N-representability conditions along a potential curve: starting from the out-of-plane π electrons of the singlet [CH]OC#C

We compare three geometries.
A. The singlet C₃H₂O (SMILES [CH]OC#C, with its heavy atoms numbered from the left). Bond lengths in Å: C3–C4 1.20.
B. The singlet C₃H₂O, with its C3–C4 bond stretched from 1.20 to 2.05 Å.
C. The singlet C₃H₂O, with its C3–C4 bond stretched from 1.20 to 3.05 Å.

We keep 4 electrons in 4 localized RHF/6-31G* orbitals, and freeze the other 24. Filled in the mean field: 1 = p(O), 2 = π(C3–C4). Empty: 3 = π*(C3–C4), 4 = p(C1).

H = Σ h_pq E_pq + ½ Σ (pq|rs)(E_pq E_rs − δ_qr E_ps), where E_pq = a_p†a_q + b_p†b_q, and a and b annihilate up and down electrons. Our bounds are for this finite model, defined by these rounded integrals, with h_pq = h_qp, (pq|rs) = (qp|rs) = (rs|pq) and all others zero. Repulsion integrals under 15 were replaced by their mean field. All energies are in millihartree. H leaves out the nuclear repulsion and the frozen electrons' energy, which change with the geometry, so only the gaps can be compared between geometries. Each integral is given at A/B/C.
h11 = −1859/−1793/−1782, h22 = −1453/−1128/−1007, h33 = −1102/−1106/−1035, h44 = −1002/−974/−949, h12 = −81/−79/−96, h13 = 37/65/87, h14 = 172/154/146, h23 = −137/−171/−201, h24 = −21/19/38, h34 = −14/−43/−65
(11|11) = 685/663/657, (11|22) = 262/233/225, (11|33) = 303/295/278, (11|44) = 429/422/417, (22|22) = 491/379/335, (22|33) = 487/393/353, (22|44) = 194/181/182, (33|33) = 513/433/386, (33|44) = 210/205/196, (44|44) = 577/565/546
(13|13) = 27/38/40, (14|14) = 80/78/78, (23|23) = 133/152/178, (24|24) = 0/0/23, (34|34) = 0/0/17
(11|12) = 0/0/15, (11|13) = −84/−100/−106, (11|14) = −116/−110/−109, (11|23) = 69/85/101, (11|24) = 0/−23/−35, (11|34) = 40/54/66, (22|13) = 35/33/29, (22|14) = −28/−22/−19, (22|24) = 21/27/32, (33|12) = 0/17/20, (33|13) = 31/28/23, (33|14) = −40/−39/−35, (33|23) = 0/27/26, (33|24) = 19/24/32, (44|13) = −40/−49/−51, (44|14) = 53/53/50, (44|23) = 36/45/52, (44|24) = −29/−51/−73, (44|34) = 0/23/29
(12|23) = 22/31/40, (13|14) = 22/27/29, (13|34) = 0/−15/−17, (14|24) = 0/0/−18, (14|34) = 0/−16/−17, (23|24) = 0/−19/−26, (23|34) = 0/25/42

We want one set of conditions that bounds the energy E of the lowest singlet well at all three geometries. Which are needed where? The variational 2-RDM (two-electron reduced density matrix) lower bound, or bootstrap, is a semidefinite program. Its unknowns are the one- and two-body moments (expectation values), and it minimizes ⟨H⟩ under conditions that the true state meets. The moments that it finds, the minimizer, need not be those of any state. They can be taken real, and averaged over spin rotations. We start with the sum rules ⟨N⟩ = 4, ⟨E_pq N⟩ = 4⟨E_pq⟩ and ⟨S²⟩ = 0, and with ⟨O†O⟩ ≥ 0 for every O that removes two electrons (the P condition), adds two (Q) or moves one (G). At each step we try further conditions, going on to larger ones, up to a limit, if none gains much. We shortlist them by their results, and from that list keep the cheapest that lowers the largest gap at least half as much as the best.

For orbital 1, say, α1 = a1†a1, β1 = b1†b1, α1′ = 1 − α1, n1 = E11, m1 = 2 − n1, S1 is its spin, and z1 projects on zero occupation. Numbers are computed in floating point unless they are called proved. Proved bounds are rounded outwards. Unproved energies and gains can be off by 1 in their last digit, as we round them so that they add up. Working uses the printed numbers, an expectation value given without working uses the unrounded moments, and a 0 may be a small number rounded.

The upper bounds come from trial states. Their main configurations are given as the number of electrons in each orbital, with their weights rounded down.
At A, the lowest singlet eigenvector is at −4427.762, with 2200 96.8%, 2020 2.4%, 0202 0.43%, 1201 0.11%, 0211 0.06%, 1120 0.03%.
At B, the lowest singlet eigenvector is at −3951.653, with 2200 79.2%, 2020 18.2%, 2011 1.1%, 0202 0.35%, 2110 0.24%, 1120 0.17%.
At C, the lowest singlet eigenvector is at −3835.657, with 2200 61.1%, 2020 34.6%, 2011 2.0%, 2101 0.38%, 0202 0.30%, 2110 0.27%.

Step 1. P, Q and G leave gaps of 0.661, 1.476 and 1.221.

We look at A. We show a few of the moments, rounded, in units of 10⁻⁴. We mostly pick ones that differ a lot from the trial state's, or that a test below depends on.
moment | meaning | trial state | minimizer
n4 | electrons in p(C1) | 114 | 141
m1m2 | holes in p(O) times holes in π(C3–C4) | 11 | 175
m1n3 | holes in p(O) times electrons in π*(C3–C4) | 34 | 190
m2n4 | holes in π(C3–C4) times electrons in p(C1) | 13 | 178
n3n4 | electrons in π*(C3–C4) times electrons in p(C1) | 15 | 178
E31² | a pair from p(O) to π*(C3–C4) | −282 | −455
E41² | a pair from p(O) to p(C1) | −1338 | −1401
Against the trial state, the minimizer changes the terms of H that move no electrons by +1.35. Among the others, it saves most on moving a pair from p(O) to p(C1) (−0.50), then a pair from p(O) to π*(C3–C4) (−0.47), then an electron from p(O) to p(C1) (−0.34).
With K = n3 + n4 electrons excited, ⟨K(K − 1)⟩/⟨K⟩ would be 1 for double excitations alone. It is 1.00 in the trial state and 1.48 in the minimizer, whose excitations come in larger bunches.

To find the numbered tests, we scan thousands of simple inequalities at the minimizer, and pick a few that it breaks, favouring short ones with a large estimated gain.

Erdahl's T2 condition is ⟨O†O + OO†⟩ ≥ 0 for any sum O of products of a creator followed by two annihilators. The three-body terms cancel.
(1) This tests the amplitude for moving a pair from π(C3–C4) to π*(C3–C4) with the T2 operators u = b3†a2a4, v = b4†a2a3 and w = b2†a3a4, writing (u,v) for ⟨u†v + vu†⟩.
(u,u) = ⟨α2β3′α4 + α2′β3α4′⟩ = ⟨α4 + α2′β3 − α2′α4 − β3α4⟩ = 71 + 256 − 47 − 46 = 234
(v,v) = ⟨α2α3β4′ + α2′α3′β4⟩ = ⟨α3 − α2′α3 + α2′β4 − α3β4⟩ = 260 − 256 + 42 − 46 = 0
(w,w) = ⟨β2′α3α4 + β2α3′α4′⟩ = ⟨1 − β2′ − α3 − α4 + β2′α3 + β2′α4 + α3α4⟩ = 10000 − 259 − 260 − 71 + 256 + 42 + 43 = 9751
(u,v) = ⟨−a4†b4†b3a3⟩ = −18
(u,w) = ⟨−a3†b3†b2a2⟩ = 1562
(v,w) = ⟨a4†b4†b2a2⟩ = −9
For O = 6u + 4v − w, (O,O) = 36(234) + 16(0) + 9751 + 48(−18) − 12(1562) − 8(−9) = −1361, which is impossible. The trial state gives 1338.

We look at B.
moment | meaning | trial state | minimizer
m1m2 | holes in p(O) times holes in π(C3–C4) | 86 | 279
m1n3 | holes in p(O) times electrons in π*(C3–C4) | 143 | 322
n3n4 | electrons in π*(C3–C4) times electrons in p(C1) | 190 | 392
E31² | a pair from p(O) to π*(C3–C4) | −370 | −700
E32m1 | an electron from π(C3–C4) to π*(C3–C4), times holes in p(O) | −8 | 28
Against the trial state, the minimizer changes the terms of H that move no electrons by +2.57. Among the others, it saves most on moving a pair from p(O) to π*(C3–C4) (−1.26), then an electron from p(O) to p(C1) (−1.09), then a pair from p(O) to p(C1) (−1.01).

T1 is like T2, but for products of three annihilators.
(2) This tests the amplitude for moving a pair from π(C3–C4) to π*(C3–C4) with the T1 operators u = a1a3b3, v = a1a2b3 and w = a1a2b2.
(u,u) = ⟨α1α3β3 + α1′α3′β3′⟩ = ⟨α1′ − α1′α3 − α1′β3 + α3β3⟩ = 1806
(v,v) = ⟨α1α2β3 + α1′α2′β3′⟩ = ⟨β3 + α1′α2′ − α1′β3 − α2′β3⟩ = 14
(w,w) = ⟨α1α2β2 + α1′α2′β2′⟩ = ⟨1 − α1′ − α2′ − β2′ + α1′α2′ + α1′β2′ + α2′β2′⟩ = 8017
(u,v) = ⟨−a3†a2α1′ + a3†a2β3⟩ = −158
(u,w) = ⟨a3†b3†b2a2⟩ = −3830
(v,w) = ⟨b3†b2 − b3†b2α1′ − b3†b2α2′⟩ = 288
For O = 9u + 7v + 4w, (O,O) = 81(1806) + 49(14) + 16(8017) + 126(−158) + 72(−3830) + 56(288) = −4296, which is impossible. The trial state gives 2295.

We look at C.
moment | meaning | trial state | minimizer
z1 | p(O) empty | 62 | 84
m1m2 | holes in p(O) times holes in π(C3–C4) | 153 | 258
n3n4 | electrons in π*(C3–C4) times electrons in p(C1) | 331 | 442
E31² | a pair from p(O) to π*(C3–C4) | −291 | −572
E31E12 | electrons from p(O) to π*(C3–C4) and from π(C3–C4) to p(O) | 4 | 82
Against the trial state, the minimizer changes the terms of H that move no electrons by +2.35. Among the others, it saves most on moving a pair from p(O) to π*(C3–C4) (−1.12), then a pair from p(O) to p(C1) (−1.00), then an electron from p(O) to p(C1) (−0.92).

(3) This tests the amplitude for moving an electron from π(C3–C4) to π*(C3–C4) with the T2 operators u = b1†a1a3, v = b1†a1a2 and w = b4†a1a3.
(u,u) = ⟨α1β1′α3 + α1′β1α3′⟩ = ⟨α1′ − α1′β1′ − α1′α3 + β1′α3⟩ = 124 − 84 − 85 + 73 = 28
(v,v) = ⟨α1β1′α2 + α1′β1α2′⟩ = ⟨β1′ − α1′β1′ + α1′α2′ − β1′α2′⟩ = 124 − 84 + 58 − 71 = 27
(w,w) = ⟨α1α3β4′ + α1′α3′β4⟩ = ⟨α3 − α1′α3 + α1′β4 − α3β4⟩ = 3648 − 85 + 82 − 163 = 3482
(u,v) = ⟨−a3†a2α1′ + a3†a2β1′⟩ = −17 + (−7) = −24
(u,w) = ⟨b4†b1α1′ − b4†b1α3⟩ = −26 − 213 = −239
(v,w) = ⟨−a2†b4†b1a3⟩ = −46
For O = 13u + 10v + w, (O,O) = 169(28) + 100(27) + 3482 + 260(−24) + 26(−239) + 20(−46) = −2460, which is impossible. The trial state gives 4746.

Braces limit O to some orbitals. Three sets in braces give the orbitals for each of O's three factors. Doublet or quartet limits O to that spin.
A condition's cost is its number of Lagrange multipliers: one for an equation or inequality, and r(r + 1)/2 for each spin block with r rows, which makes 424 for P, Q and G. Its gain is the rise in the bound when we add it and solve again.
To search for good orbitals for a type of condition, we estimate the gains of many choices at one geometry, solve with up to three of the most promising, and list the best at that geometry. Other candidates may just take the orbitals of a numbered test. In all we solve with 17 conditions, and list 10.
condition | cost | gain at A | gain at B | gain at C | largest gap
(1) with any coefficients | 6 | 0.307 | 0.179 | 0.000 | 1.297
(3) with any coefficients | 6 | 0.000 | 0.038 | 0.055 | 1.438
quartet T1 | 10 | 0.000 | 0.000 | 0.000 | 1.476
doublet T1 on {4}{1,2}{1,4} | 15 | 0.144 | 0.274 | 0.008 | 1.213
(1) for every choice of orbitals | 24 | 0.110 | 0.000 | 0.000 | 1.476
(2) for every choice of orbitals | 24 | 0.000 | 0.288 | 0.000 | 1.221
(3) for every choice of orbitals | 24 | 0.000 | 0.029 | 0.055 | 1.447
T1 on {1,2,3} | 37 | 0.391 | 0.506 | 0.340 | 0.970
T2 on {4}†{1,2,3}{1,2,3} | 51 | 0.100 | 0.146 | 0.045 | 1.330
doublet T1 on {2,3}{2,3}{1,3,4} | 55 | 0.362 | 0.666 | 0.660 | 0.810
We keep T1 on {1,2,3}, and the gaps become 0.270, 0.970 and 0.881.

Step 2. The largest gap is at B.
moment | meaning | trial state | minimizer
m1m2 | holes in p(O) times holes in π(C3–C4) | 86 | 193
n3n4 | electrons in π*(C3–C4) times electrons in p(C1) | 190 | 293
S2·S4 | spin correlation of π(C3–C4) and p(C1) | −2 | −24
E31² | a pair from p(O) to π*(C3–C4) | −370 | −610
E42n4 | an electron from π(C3–C4) to p(C1), times electrons in p(C1) | 3 | 23

(4) This tests the amplitude for moving an electron from p(O) to π(C3–C4) with the T2 operators u = b4†a2a3, v = b4†a3a4 and w = b4†a1a3.
(u,u) = ⟨α2α3β4′ + α2′α3′β4⟩ = ⟨α3 − α2′α3 + α2′β4 − α3β4⟩ = 1947 − 1930 + 98 − 103 = 12
(v,v) = ⟨α3α4β4′ + α3′α4′β4⟩ = ⟨β4 + α3α4 − α3β4 − α4β4⟩ = 149 + 43 − 103 − 63 = 26
(w,w) = ⟨α1α3β4′ + α1′α3′β4⟩ = ⟨α3 − α1′α3 + α1′β4 − α3β4⟩ = 1947 − 61 + 69 − 103 = 1852
(u,v) = ⟨−a4†a2α3 + a4†a2β4⟩ = −6 + 11 = 5
(u,w) = ⟨a2†a1α3 − a2†a1β4⟩ = 138 − (−2) = 140
(v,w) = ⟨−a4†a1α3 + a4†a1β4⟩ = −105 + (−40) = −145
For O = 8u − 6v − w, (O,O) = 64(12) + 36(26) + 1852 − 96(5) − 16(140) + 12(−145) = −904, which is impossible. The trial state gives 537. Mixing in 904/1441 ≈ 63% of the trial state would repair it, so alone it can close at most that much of the gap.

We solve with 9 conditions, and list 5.
condition | cost | gain at A | gain at B | gain at C | largest gap
(4) alone | 1 | 0.021 | 0.091 | 0.000 | 0.881
quartet T1 | 10 | 0.000 | 0.000 | 0.000 | 0.970
T2 on {4}†{3}{1,2,4} | 27 | 0.028 | 0.093 | 0.000 | 0.881
quartet T2 on {2,3,4} | 45 | 0.072 | 0.328 | 0.376 | 0.642
T2 on {1,2,3,4}†{3}{4} | 46 | 0.012 | 0.035 | 0.000 | 0.935
We keep quartet T2 on {2,3,4}, and the gaps become 0.198, 0.642 and 0.505.

Step 3. The largest gap is at B.
moment | meaning | trial state | minimizer
m1m2 | holes in p(O) times holes in π(C3–C4) | 86 | 164
m1n3 | holes in p(O) times electrons in π*(C3–C4) | 143 | 211
m2n3 | holes in π(C3–C4) times electrons in π*(C3–C4) | 7671 | 7701
E41 | an electron from p(O) to p(C1) | 542 | 540
E31² | a pair from p(O) to π*(C3–C4) | −370 | −528

(5) This tests the amplitude for moving an electron from π*(C3–C4) to p(C1) with the T1 operators u = a2b2a3, v = a1b2a3 and w = a2b2a4.
(u,u) = ⟨α2β2α3 + α2′β2′α3′⟩ = ⟨α3 + α2′β2′ − α2′α3 − β2′α3⟩ = 1950 + 1964 − 1931 − 1919 = 64
(v,v) = ⟨α1β2α3 + α1′β2′α3′⟩ = ⟨α3 + α1′β2′ − α1′α3 − β2′α3⟩ = 1950 + 46 − 55 − 1919 = 22
(w,w) = ⟨α2β2α4 + α2′β2′α4′⟩ = ⟨α4 + α2′β2′ − α2′α4 − β2′α4⟩ = 136 + 1964 − 100 − 90 = 1910
(u,v) = ⟨−a2†a1β2′ + a2†a1α3⟩ = −125 + 142 = 17
(u,w) = ⟨a4†a3 − a4†a3α2′ − a4†a3β2′⟩ = −309 − (−318) − (−320) = 329
(v,w) = ⟨a2†a4†a3a1⟩ = −18
For O = 6u − 5v − w, (O,O) = 36(64) + 25(22) + 1910 − 60(17) − 12(329) + 10(−18) = −384, which is impossible. The trial state gives 183.

We solve with 8 conditions, and list 5.
condition | cost | gain at A | gain at B | gain at C | largest gap
T1 on {4}{1,2}{1,4} | 16 | 0.009 | 0.062 | 0.000 | 0.580
(5) for every choice of orbitals | 24 | 0.000 | 0.055 | 0.009 | 0.587
quartet T2 on {1,2,4} | 45 | 0.031 | 0.133 | 0.039 | 0.509
quartet T2 on {1,3,4} | 45 | 0.015 | 0.027 | 0.134 | 0.615
doublet T1 on {4}{1,2,3}{1,2,4} | 66 | 0.038 | 0.291 | 0.145 | 0.360
We keep doublet T1 on {4}{1,2,3}{1,2,4}, and the gaps become 0.160, 0.351 and 0.360.

Step 4. The largest gap is at C.
moment | meaning | trial state | minimizer
m1m2 | holes in p(O) times holes in π(C3–C4) | 153 | 179
m1n4 | holes in p(O) times electrons in p(C1) | 269 | 292
S3·S4 | spin correlation of π*(C3–C4) and p(C1) | −158 | −151
E31² | a pair from p(O) to π*(C3–C4) | −291 | −424
E41² | a pair from p(O) to p(C1) | −1385 | −1422

We solve with 4 conditions, and list 3.
condition | cost | gain at A | gain at B | gain at C | largest gap
quartet T1 | 10 | 0.000 | 0.000 | 0.000 | 0.360
doublet T1 on {3}{1,2,3}{1,2,4} | 66 | 0.025 | 0.055 | 0.098 | 0.296
doublet T1 on {2}{1,2,3}{1,3,4} | 66 | 0.024 | 0.135 | 0.232 | 0.216
We keep doublet T1 on {2}{1,2,3}{1,3,4}, and the gaps become 0.136, 0.216 and 0.128.

Step 5. The largest gap is at B. The unit is now 10⁻⁵.
moment | meaning | trial state | minimizer
m1m2 | holes in p(O) times holes in π(C3–C4) | 857 | 1037
S1·S4 | spin correlation of p(O) and p(C1) | −149 | −179
S2·S4 | spin correlation of π(C3–C4) and p(C1) | −24 | −56
E41 | an electron from p(O) to p(C1) | 5422 | 5611
E41² | a pair from p(O) to p(C1) | −13476 | −13699

T2′ extends T2 by letting each of its two squares add its own single annihilators, on any of the same orbitals, to O.
We solve with 12 conditions, and list 6.
condition | cost | gain at A | gain at B | gain at C | largest gap
quartet T1 | 10 | 0.000 | 0.000 | 0.000 | 0.216
T1 on {1,3,4} | 37 | 0.000 | 0.015 | 0.004 | 0.201
T1 on {1}{2,4}{1,2,3,4} | 61 | 0.000 | 0.032 | 0.024 | 0.184
T2′ on {1,2} | 81 | 0.000 | 0.000 | 0.000 | 0.216
all of T1 | 220 | 0.083 | 0.172 | 0.114 | 0.053
T2 on {1,3,4}†{1,4}{2,3} | 378 | 0.017 | 0.071 | 0.037 | 0.145
We keep all of T1, and the gaps become 0.053, 0.044 and 0.014.

The non-parallelity error, the largest gap less the smallest, has gone from 0.815 to 0.039. For comparison, P, Q and G would leave 0.000, 0.000 and 0.000 with all of T2′ at a cost of 2928.

For the conditions that we kept, the Lagrange multipliers write H as a constant plus terms with nonnegative expectation values (a sum-of-squares certificate, too long to print). Rounding them and the trial states, checking in exact arithmetic and rounding the result outwards proves −4427.816 ≤ E(A) ≤ −4427.761, −3951.698 ≤ E(B) ≤ −3951.653 and −3835.671 ≤ E(C) ≤ −3835.656.
Evaluating the certificate in the trial state shows where the remaining gap at A is, rounded so as to add up: 0.010 in P, 0.015 in Q, 0.012 in G and 0.016 in all of T1. The other conditions have under 0.001 each.